Confining the equilibrium size of ¹A₁ in two electrons on four charges 2/3 (pair of crossed bonds 3R/2 apart)

Two electrons move in the continuum around fixed point charges: the bonds X(1)–X(2) and X(3)–X(4) have length R and are perpendicular to each other and to the line between their midpoints, which are 3R/2 apart. In atomic units Ĥ = h₁ + h₂ + 1/r₁₂ + C/R, with h = −∇²/2 − (2/3)/r_X(1) − (2/3)/r_X(2) − (2/3)/r_X(3) − (2/3)/r_X(4). Here C/R is the centres' exact repulsion, so C is 2·(4/9)/1 + 4·(4/9)/1.658 ≈ 1.961. The point group is D2d, with X(1) at (0.35, −0.35, −0.75)R, X(2) at (−0.35, 0.35, −0.75)R, X(3) at (0.35, 0.35, 0.75)R and X(4) at (−0.35, −0.35, 0.75)R. E(R) is the lowest level in ¹A₁ (totally symmetric). Where is its minimum, with the shape held fixed?

Bounds are rounded outwards (lower ones down, upper ones up), C is rounded down in the bound for small R, and each chord's constant term comes from its rounded slope. Gaps and percentages come from the printed numbers, and the gaps are rounded up.

At each size, h is replaced by certified lower bounds on its levels, and 1/r₁₂ by the smaller (Q r₁₂ Q)⁻¹ on a set Q of orbital pairs. That is Bazley's lower bound on E, and it also gives a ρ below the next level. A normalized ψ of K correlated Gaussians gives the upper bound λ, with residual r = (Ĥ − λ)ψ. For a shift c that makes Ĥ + c positive, (Ĥ − E)(Ĥ − ρ)/(Ĥ + c) ≥ 0. This weighted form of Temple's inequality puts E within the gap μ(ρ + c)/(ρ − λ) of λ, for a certified μ ≥ ⟨r|(Ĥ + c)⁻¹|r⟩, rounded up far enough to cover the rounding of λ. An uncertified scan with a small basis locates the well and guides the choice of sizes. At R = 1.51, where ρ = −0.316 and c = 2.232:

K | λ | weighted gap
8 | −0.7909 | 0.00296·1.916/0.4749 ≤ 0.0120
16 | −0.79186 | 0.000467·1.916/0.47586 ≤ 0.00189
32 | −0.792026 | 5.22×10⁻⁵·1.916/0.476026 ≤ 0.000211
64 | −0.7920436 | 5.98×10⁻⁶·1.916/0.4760436 ≤ 0.0000241
128 | −0.79204533 | 7.93×10⁻⁷·1.916/0.47604533 ≤ 0.00000320

The well's lowest upper bound is U = −0.79204533, at R = 1.51. Other sizes, each with its own c, can do with fewer Gaussians where they lie well above that:

R | Bazley | ρ | K | λ | weighted gap | best lower bound L | seconds
0.6 | −0.2165 | 0.779 | 8 | −0.1788 | 0.00276·4.711/0.9578 ≤ 0.0136 | −0.1924 | 4.9
1.2 | −0.7872 | −0.141 | 16 | −0.76845 | 0.000424·2.585/0.62745 ≤ 0.00175 | −0.77020 | 5.6
1.43 | −0.8055 | −0.299 | 64 | −0.7908963 | 4.82×10⁻⁶·1.98/0.4918963 ≤ 0.0000195 | −0.7909158 | 19
1.49 | −0.8055 | −0.309 | 128 | −0.79198035 | 7.97×10⁻⁷·1.925/0.48298035 ≤ 0.00000318 | −0.79198353 | 68
1.504 | −0.8055 | −0.314 | 128 | −0.79204009 | 7.36×10⁻⁷·1.913/0.47804009 ≤ 0.00000295 | −0.79204304 | 69
1.51 | −0.8053 | −0.316 | 128 | −0.79204533 | 7.93×10⁻⁷·1.916/0.47604533 ≤ 0.00000320 | −0.79204853 | 70
1.516 | −0.8053 | −0.317 | 128 | −0.79203875 | 8.24×10⁻⁷·1.9/0.47503875 ≤ 0.00000330 | −0.79204205 | 63
1.533 | −0.8048 | −0.322 | 128 | −0.79195800 | 6.71×10⁻⁷·1.889/0.46995800 ≤ 0.00000270 | −0.79196070 | 66
1.61 | −0.8025 | −0.343 | 64 | −0.7905631 | 6.64×10⁻⁶·1.81/0.4475631 ≤ 0.0000269 | −0.7905900 | 23
1.95 | −0.7797 | −0.385 | 16 | −0.77164 | 0.000531·1.6/0.38664 ≤ 0.00220 | −0.77384 | 6.8
3.5 | −0.6569 | −0.482 | 8 | −0.6543 | 0.00195·1.208/0.1723 ≤ 0.0137 | −0.6569 | 5.9
7.5 | −0.5183 | −0.449 | 8 | −0.51699 | 0.000470·1.38/0.06799 ≤ 0.00954 | −0.5183 | 4.9
16 | −0.4691 | −0.445 | 8 | −0.46825 | 0.000329·1.523/0.02325 ≤ 0.02156 | −0.4691 | 11

Scaling lengths by R turns R²Ĥ into a kinetic energy plus R times a fixed potential, so R²E is concave and lies above its chords. Between sizes a and b, R²(E − U) is therefore at least its own chord less |U|(R − a)(b − R). Give each size with L > U the reach w = R√((L − U)/|U|), rounded down. By Cauchy–Schwarz, E stays above U between two sizes whose reaches add up to more than the step between them:

R | L − U | w | w + next w, against the step
0.6 | 0.59964533 | 0.522 | 0.721 > 0.6
1.2 | 0.02184533 | 0.199 | 0.253 > 0.23
1.43 | 0.00112953 | 0.054 | 0.0671 > 0.06
1.49 | 0.00006180 | 0.0131 | 0.01565 > 0.014
1.504 | 0.00000229 | 0.00255 | —
1.51 | −0.00000320 | no reach | —
1.516 | 0.00000328 | 0.00308 | 0.01888 > 0.017
1.533 | 0.00008463 | 0.0158 | 0.0848 > 0.077
1.61 | 0.00145533 | 0.069 | 0.364 > 0.34
1.95 | 0.01820533 | 0.295 | 1.735 > 1.55
3.5 | 0.13514533 | 1.44 | 5.84 > 4
7.5 | 0.27374533 | 4.4 | 14.6 > 8.5
16 | 0.32294533 | 10.2 | —

For small R, uniting the centres and dropping the electrons' repulsion (1s², charge 8/3) gives E ≥ −64/9 + 1.9609/R, which is at least −0.58 up to R = 0.3. Its reach there is 0.155, and 0.677 > 0.3 joins it to R = 0.6. For large R, the lowest level of h is above −0.3145 at R = 16 and never falls on stretching (Lieb and Simon), so from there on E ≥ −0.6290 > U. Over all R, then, E is lowest between R = 1.504 and 1.516 (±0.40%). The chords there, rounded down to R²E ≥ 1.80189921 − 2.38930402R and 1.80937782 − 2.39425674R, keep E above −0.7920496 and −0.7920493, so that minimum is in [−0.7920496, −0.79204533]. The minimum is between 0.34760088 and 0.3476052 below separated centres with one 1s electron on a charge 2/3 and one 1s electron on another charge 2/3 (−2/9 − 2/9 = −4/9), a depth known to ±0.00062%. Other ways of breaking up, or of changing shape, may lie lower. Bazley's bounds alone first exceed U at R = 1.2 and 1.95, going outwards.